The best shape of cluster for the Hubbard model on a two-dimensional net with four-rings, 10-rings and four sites per cell at n = 1

Spin-½ electrons move on an infinite two-dimensional lattice with sites A, B, C and D in each cell. Each cell's bonds, with the far end's cell offset in brackets, are of three types:
  α: A–D, C–D, A–D(0,1), C–D(0,1)
  β: B–D
  γ: B–B(1,1)
Coordination numbers are 2 for A and C, 3 for B, and 5 for D.

  H = −Σ_bonds t T_ij + Σ_sites (U/2) q_i²,

with T_ij = Σ_σ (c†_iσ c_jσ + h.c.) and q_i = n_i − 1. Here t = 1 and U = 4. There is n = 1 electron per site, and e is the ground-state energy per site.

Which of these clusters of five sites gives the highest lower bound on e? Sites are named by position, so B10 is site B of cell (1,0).
  (a) A00 B00 D00 B11 B22
  (b) B00 A10 B11 D11 B22
  (c) A00 B00 D00 D01 B11
  (d) A00 B00 D00 B11 D11
  (e) A00 B00 C00 D00 B11

Bounds are rounded outwards (lower ones down, upper ones up). Gaps come from the printed numbers.

Averaging a ground state over the lattice's symmetries keeps its energy and gives equivalent terms equal means. The equivalent sites are A ~ C. So if a cluster operator h has the same total coefficient, for each type of term, as one cell of H, then 4e = ⟨h⟩, which is at least the lowest level λ of h over all sectors of particle number and Sᶻ. Particle–hole symmetry makes a chemical potential unnecessary. A cluster's means refer to the lowest state of h, or to a mixture if there are several. A cell has four α bonds, one β bond and one γ bond, so with the sites numbered as listed, equal weights are:
cluster | bonds | shape | weight of a bond (α, β, γ) | of a site (A, B, D)
(a) | α 13, β 23, γ 24 45 | path | 4, 1, 1/2 | 2, 1/3, 1
(b) | α 24, β 34, γ 13 35 | tree | 4, 1, 1/2 | 2, 1/3, 1
(c) | α 13 14, β 23, γ 25 | path | 2, 1, 1 | 2, 1/2, 1/2
(d) | α 13, β 23 45, γ 24 | path | 4, 1/2, 1 | 2, 1/2, 1/2
(e) | α 14 34, β 24, γ 25 | tree | 2, 1, 1 | 1, 1/2, 1

Upper bounds come from trial states. Uncorrelated sites, filled at random so as to minimize just the on-site terms, have energy 0. A Hartree–Fock state in a doubled cell (local spins up to 0.42, hardly any net spin) gives e ≤ −0.6303. Separate strips holding 11/12 of the bonds, in matrix-product states of bond dimension 120, give e ≤ −0.6378. A gap is the distance from a lower bound to −0.6378, relative to the energy 0.6378 gained over the uncorrelated sites.

N lists the particle numbers in one optimal mixture, with uncertified probabilities.
cluster | equal weights | optimized weights | gap | N | seconds
(a) | −1.6337 | −1.6176 | 154% | 4 (0.01), 5 (0.98), 6 (0.01) | 0.1
(b) | −1.6318 | −1.6098 | 152% | 5 | <0.1
(c) | −1.2817 | −1.2611 | 98% | 5 | <0.1
(d) | −1.8215 | −1.7309 | 171% | 4 (0.16), 5 (0.68), 6 (0.16) | <0.1
(e) | −1.2773 | −1.2749 | 99.9% | 5 | <0.1

Cluster (c) is best after optimization, while with equal weights (e) is best. Reweighting helps (d) most, by 0.0906.

The weights of (d) round to
  h = −4 T_13 − 0.83 T_23 − 0.17 T_45 − T_24 + 4 q_1² + 1.22 q_2² + 0.78 q_4² + 2 q_3².
With 0, 1, 2, … electrons the lowest levels are about 8.00, 0.83, −3.77, −5.72, −6.923, −6.923, −6.923, −5.72, −3.77, 0.83, 8.00. The proved minimum gives e ≥ −6.9235/4 ≥ −1.7309.

The weights of (e) round to
  h = −4(T_14 + T_34)/2 − T_24 − T_25 + 4(q_1² + q_3²)/2 + 2.06 q_2² − 0.06 q_5² + 2 q_4².
The levels are about 8.00, 2.98, −1.04, −3.24, −4.37, −5.099, −4.37, −3.24, −1.04, 2.98, 8.00. The proved minimum gives e ≥ −5.0994/4 ≥ −1.2749.

For (c), h is the sum over rows of the coefficient times the average of the operators.
operators | equal share | mean at equal shares (uncertified) | optimized coefficient, rounded
T_ij on α bonds, total −4:
  T_13 | 1/2 | 1.13 | −2.27
  T_14 | 1/2 | 1.39 | −1.73
q_i² on B, total 2:
  q_2² | 1/2 | 0.34 | 1.74
  q_5² | 1/2 | 0.25 | 0.26
q_i² on D, total 2:
  q_3² | 1/2 | 0.31 | 1.92
  q_4² | 1/2 | 0.27 | 0.08
The terms that leave no choice add −T_23 − T_25 + 4 q_1².
The levels are about 8.00, 2.10, −1.68, −3.74, −4.86, −5.044, −4.86, −3.74, −1.68, 2.10, 8.00. The proved minimum gives e ≥ −5.0443/4 ≥ −1.2611. Equal weights let ⟨T_14⟩ exceed ⟨T_13⟩ by 0.26, and the optimum brings both to about 1.28.

The gap 0.6233 of (c) splits among the terms of H by the difference of their uncertified means:
term | coefficient per site | mean in the bound | in the best trial state | part of the gap
T_ij on α bonds | −1 | 1.277 | 0.702 | 0.575
T_ij on β bonds | −0.25 | 0.737 | 0.700 | 0.009
T_ij on γ bonds | −0.25 | 1.623 | 0.606 | 0.254
q_i² on A and C | 1 | 0.307 | 0.145 | −0.162
q_i² on B | 0.5 | 0.311 | 0.200 | −0.056
q_i² on D | 0.5 | 0.286 | 0.291 | 0.003

Two shapes can share H, each adding its own λ. Pairing (c) with (b) gives −1.2020, with (a) −1.2342 and with (e) −1.2354, and pairing it with (d) gains nothing at this precision.

Result: −1.2020 ≤ e ≤ −0.6378, a gap of 88%. The lower bound comes from pairing (c) with (b), by a separate certificate that is not shown. The best mean-field energy found, −0.6303, is too high by 0.0075 to 0.5717.

With U set to zero, the optimized bounds become (a) −2.4106, (b) −2.4061, (c) −2.0500, (d) −2.5416 and (e) −1.9785, so now (e) is best.